Weighted clusters for the spin-1/2 Heisenberg model in a field on the staggered dimer square lattice, J = (1, 0.2, 0.3), h = 0.6

Spins 1/2 sit on the infinite staggered dimer square lattice. Its 2D cell has two sites (A1, A2), and A2(−1,1) is A2 shifted by (−1,1) cells. Each cell's four bonds form three symmetry classes:
class 1, J₁ = 1: A1–A2 (making dimers)
class 2, J₂ = 0.2: A1–A2(−1,1) (making dimers)
class 3, J₃ = 0.3: A1–A2(−1,0), A1–A2(0,1) (making chains)
H = Σ J Sᵢ·Sⱼ − h Σ Sᶻᵢ counts each bond once, with h = 0.6 and ħ = 1. Bound the ground-state energy per site, e.

Bounds are rounded outwards (lower ones down, upper ones up). Unless stated otherwise, gaps and percentages come from the printed numbers.

Let c₁, c₂, c₃ be the means of ⟨S·S⟩ over each class and m that of ⟨Sᶻ⟩ over the sites. Then e = 0.5 c₁ + 0.1 c₂ + 0.3 c₃ − 0.6 m. Let each bond take the field (1/3)|J| from each end. One bond splits by its total Sᶻ, with levels −0.75, 0.25, −1/12, 7/12 in class 1; −0.15, 0.05, −1/60, 7/60 in class 2; −0.225, 0.075, −0.025, 0.175 in class 3. Term by term, e ≥ −(1/2) × 0.75 − (1/2) × 0.15 − 0.225 = −0.6750.

Any state bounds e from above. These repeat a unit along the given cell vectors, perhaps with commuting or disjoint gates on top, so that interval arithmetic can evaluate them on the infinite lattice.
optimized unit | repeated by | e ≤
two unentangled spins | (1,0) (0,1) | −0.275 + 10⁻⁶
two spins with 4 commuting gates exp(−iθSᶻSᶻ), one a bond, in local axes | (1,0) (0,1) | −0.3811
one 16-site cluster | (2,2) (2,−2) | −0.3847
one 14-site cluster joined by two 4-site and one 3-site gate | (3,−1) (1,2) | −0.3877

For Anderson's cluster bound, spread one cell's total couplings, 1 for c₁, 0.2 for c₂, 0.6 for c₃ and −1.2 for m, over the matching terms in a cluster, to make an operator W. Averaged over its symmetry copies, ⟨W⟩ = 2e in the ground state, so e ≥ λ/2 for its lowest eigenvalue λ. The weights can be tuned, and other terms added with weights that cancel over equivalent places, since neither changes that average. These are six of 50 clusters tried with tuned weights, each the best trade-off of bound and simplicity in its size range, except V, picked as a weaker contrast:
I, a square with two of its eight neighbours: A1, A2, A1(1,0), A2(0,1), A1(0,1), A2(1,0)
II, a class-2 bond with its six neighbours: A1, A2(−1,1), A2, A1(−1,1), A1(−1,0), A1(0,1), A2(−1,0), A2(0,1)
III, a square with six of its eight neighbours: A1, A2, A1(1,0), A2(0,1), A1(0,−1), A2(−1,0), A1(1,1), A2(1,1), A1(0,1), A2(1,0)
IV, a class-1 bond with its six neighbours and four further sites: A1, A2, A1(1,−1), A2(−1,1), A1(1,0), A1(0,−1), A2(−1,0), A2(0,1), A1(−1,0), A1(0,1), A2(1,0), A2(0,−1)
V, a class-1 bond with its six neighbours and four further sites: A1, A2, A1(1,−1), A2(−1,1), A1(1,0), A1(0,−1), A2(−1,0), A2(0,1), A1(1,1), A1(−1,−1), A2(1,1), A2(−1,−1)
VI, a class-1 bond with its six neighbours and six further sites: A1, A2, A1(1,−1), A2(−1,1), A1(−1,1), A2(1,−1), A1(1,0), A1(0,−1), A2(−1,0), A2(0,1), A1(−1,0), A1(0,1), A2(1,0), A2(0,−1)

The table has certified lower bounds on e, with the number of free weights in brackets. The gap is from a row's best bound to the best trial state's energy, relative to that energy's magnitude, 0.3877.
cluster | sites | bonds by class | equal weights | tuned weights | added pair terms | added three-site terms | gap | seconds
I | 6 | 3+1+2 | −0.4370 | −0.4217 (3) | −0.4214 (7) | −0.4210 (15) | 8.6% | 0.3
II | 8 | 4+1+4 | −0.4206 | −0.4075 (3) | −0.4059 (7) | −0.4053 (15) | 4.5% | 0.9
III | 10 | 4+2+6 | −0.4430 | −0.4069 (9) | −0.4037 (33) | −0.4012 (133) | 3.5% | 10
IV | 12 | 5+4+8 | −0.4482 | −0.4047 (6) | −0.4021 (20) | −0.3991 (74) | 2.9% | 23
V | 12 | 3+4+8 | −0.5223 | −0.4185 (6) | −0.4100 (20) | −0.4083 (72) | 5.3% | 29
VI | 14 | 7+4+8 | −0.4102 | −0.4006 (8) | −0.3986 (34) | not run | 2.8% | 14
On VI, tuned weights close 43% of the gap from −0.4102 and added pair terms 8.9%. The 10 sites of III beat the 12 of V by 0.0071.

Number the sites of VI from 1 to 14. Each row's terms share its weight evenly.
for | terms | equal weight | mean in a ground state of that W | tuned weight
c₁ | 1–2 | 1/7 | −0.366 | 0.5
c₁ | 3–6, 4–5 | 2/7 | −0.556 | 0.14
c₁ | 7–13, 8–14, 9–11, 10–12 | 4/7 | −0.575 | 0.36
c₂ | 1–4, 2–3 | 0.1 | −0.229 | 0.16
c₂ | 7–10, 8–9 | 0.1 | −0.168 | 0.04
c₃ | 1–9, 1–10, 2–7, 2–8 | 0.3 | −0.284 | 0.48
c₃ | 3–13, 3–14, 4–11, 4–12 | 0.3 | −0.233 | 0.12
m | 1, 2 | −6/35 | 0.125 | −0.6
m | 3, 4 | −6/35 | −0.070 | −0.1
m | 5, 6 | −6/35 | 0.215 | −0.06
m | 7, 8, 9, 10 | −12/35 | −0.011 | −0.25
m | 11, 12, 13, 14 | −12/35 | 0.126 | −0.19
Equal weights let m be −0.070 on site 3 but 0.215 on the equivalent site 5. Tuning gives these two terms the weights −0.050 and −0.030, and both means become 0.064 in a mixture of the tuned W's lowest states. For total Sᶻ = −1, 0, 1, 2, 3, W's lowest levels are −0.7112, −0.8001, −0.8013, −0.7833, −0.7473, and no other sector goes below the least of them. With these rounded weights, interval Cholesky factorization proves W ≥ −0.8014, so e ≥ −0.4007. The table's −0.4006 comes from a separate certificate, with the weights tuned to seven decimals.

That optimum still tells apart operators that the lattice makes equivalent. Added terms equalize the sets (a), (b) and (c) in turn, each the best of up to four tried, using six of the 26 further free weights.
set | added terms | mean just before its turn | weight
(a) | SˣSˣ + SʸSʸ on 1–7, 1–8, 2–9, 2–10 | 0.122 | 0.07
(a) | SˣSˣ + SʸSʸ on 1–11, 1–12, 2–13, 2–14 | 0.116 | −0.14
(a) | SˣSˣ + SʸSʸ on 3–7, 3–8, 4–9, 4–10 | 0.124 | −0.03
(a) | SˣSˣ + SʸSʸ on 5–11, 5–12, 6–13, 6–14 | 0.145 | 0.1
(b) | SˣSˣ + SʸSʸ on 1–3, 2–4 | 0.101 | −0.01
(b) | SˣSˣ + SʸSʸ on 1–5, 2–6 | 0.099 | −0.03
(b) | SˣSˣ + SʸSʸ on 7–12, 8–11, 9–14, 10–13 | 0.114 | 0.04
(c) | SˣSˣ + SʸSʸ on 3–11, 3–12, 4–13, 4–14 | 0.094 | −0.04
(c) | SˣSˣ + SʸSʸ on 5–7, 5–8, 6–9, 6–10 | 0.103 | 0.04
The twelve earlier weights are now 0.52, 0.19, 0.29, 0.17, 0.03, 0.44, 0.16, −0.6, −0.14, −0.09, −0.2, −0.17. With this rounding, W ≥ −0.7995, so e ≥ −0.3998, a gain of 0.0009. With unrounded weights, the three steps bring 75%, 16% and 9% of the gain. The table's −0.3986 comes from a separate certificate, with all 34 free weights tuned to seven decimals.

The best lower bound is the table's entry for VI with added pair terms, whose certificate isn't printed. So −0.3986 ≤ e ≤ −0.3877, which is 0.1127 to 0.1236 below the unentangled state's −0.275. Diagonalizing 16 sites with periods (2,2) (2,−2) gives an uncertified −0.3951.
uncertified mean | optimum of cluster VI | best trial state | difference × coefficient in e
c₁ | −0.5987 | −0.6248 | −0.0131
c₂ | −0.1444 | −0.0971 | 0.0047
c₃ | −0.1837 | −0.1297 | 0.0162
m | 0.0493 | 0.0446 | 0.0028
The last column adds up to 0.0106, which differs from cluster VI's gap of 0.0109 owing to rounding.

Retuning cluster IV, without added terms, at other values of h gives these bounds, beside its uncertified means:
h | e ≥ | c₁ | c₂ | c₃ | m
0 | −0.3953 | −0.69 | −0.14 | −0.13 | 0.00
0.2 | −0.3957 | −0.68 | −0.14 | −0.13 | 0.01
0.4 | −0.3980 | −0.66 | −0.15 | −0.15 | 0.02
0.8 | −0.4197 | −0.52 | −0.19 | −0.22 | 0.09
1 | −0.4444 | −0.40 | −0.19 | −0.22 | 0.16
1.4 | −0.5298 | −0.18 | −0.11 | −0.13 | 0.28
Used as a trial state at another h, the original ground state has energy e + (−m)(h − 0.6), which can't be below that row's bound. Since e ≤ −0.3877, h = 1 gives m ≤ (−0.4444 + 0.3877)/(−0.4) ≤ 0.142 and h = 0 gives m ≥ (−0.3953 + 0.3877)/0.6 ≥ −0.013.